Diffusion coefficient of a generalized exclusion process with up to 3 particles a site

Each site of an infinite chain holds 0 to 3 particles. Strings of adjacent sites change at these rates:
10 ⇌ 01: 1 both ways
11 ⇌ 02: 1 both ways
12 ⇌ 03: 4 forward, 2 back
20 ⇌ 11: 1 both ways
21 ⇌ 12: 1 both ways
22 ⇌ 13: 2 forward, 1 back
30 ⇌ 21: 2 forward, 4 back
31 ⇌ 22: 1 forward, 2 back
32 ⇌ 23: 3 both ways
In equilibrium the sites are independent, and 0, 1, 2, 3 have probabilities 1/23, 2/23, 4/23, 16/23. Particles are conserved, so there is no gap: if nothing else is conserved, hydrodynamics predicts that a wave of small wave number k relaxes at the rate Dk². Bound the Green–Kubo coefficient D.

Bounds are rounded outwards (lower ones down, upper ones up). Percentages come from the printed bounds, and the one after “at least” is rounded down.

The density is 58/23, and the particle number's variance per site is χ = 362/529. By the Varadhan–Spohn formula, Dχ is the infimum of ΣPc(d + δG)². The sum is over the forward moves, of probability P, rate c and particle displacement d, and δG is the change in any weighted count G of local patterns. G = 0 gives Dχ ≤ (2/529) + (4/529) + (8/529)(4) + (4/529) + (8/529) + (16/529)(2) + (16/529)(2) + (32/529) + (64/529)(3) = 338/529, so D ≤ 169/181.

Upper bounds. Let N count a pattern, with * for any site. Scaling one count optimally removes b²/A, where b = ΣPc·d·δG and A = ΣPc·δG². For G = N(12) − N(21), the flux Pc, in units of 1/279841, splits by (d, δG) as (1, −1): 34512, (1, 0): 119882, (1, 1): 21296, (1, 2): 3112. The distinct gains from a pattern of up to 2 sites that contains no 0, alone or less its mirror image:
G | b | A | D ≤
N(12) | −152/12167 | 0.1442 | 0.9322
N(13) | 128/12167 | 0.2104 | 0.9330
N(12) − N(21) | −304/12167 | 0.2439 | 0.9300
N(13) − N(31) | 256/12167 | 0.2406 | 0.9311
Together, N(12) − N(21) and N(23) − N(32) have A = [[68256/279841,2816/12167], [2816/12167,84352/279841]] and b = (−304/12167, 0). The weights −A⁻¹b = (0.377, −0.290) remove b·A⁻¹b, and give D ≤ 0.9200.

Lower bounds. Take other reversible rates a, of either sign, on the same moves, such that forward minus backward rates in a window equal h(window less its last site) − h(window less its first). Then ΣPa·δG = 0 for every G, and Cauchy–Schwarz gives Dχ ≥ (ΣPad)²/Σ(Pa²/c).
With each rule padded to 2 sites, take a = 1 for 10→01, −1 for 11→02, 4 for 12→03, −1 for 20→11, 2 for 21→12, 2 for 22→13, 2 for 30→21, 1 for 31→22, 3 for 32→23. Then h = [1] − [2] + 2[3], where brackets test a pattern. So Dχ ≥ (330/529)²/(362/529), and D ≥ 0.8310.

Optimizing over all patterns, or all such rates, within a window:
sites | independent choices of a | D ≥ | D ≤ | seconds
2 | 3 | 0.8325 | 0.9199 | <0.01
3 | 3 | 0.8325 | 0.9182 | 0.07
4 | 24 | 0.9105 | 0.9179 | 1
5 | 78 | 0.9119 | – | 2

So 0.9119 ≤ D ≤ 0.9179, a width of 0.65% of the upper bound. The uncorrelated estimate G = 0 is too high by at least 1.7%. With the same rates at other densities (a on 4 sites, G on 3):
density | bound from G = 0 | D ≥ | D ≤
282/943 | 0.6670 | 0.6341 | 0.6359
90/73 | 0.5851 | 0.5338 | 0.5474
1374/475 | 1.786 | 1.781 | 1.783
35658/12007 | 2.497 | 2.495 | 2.496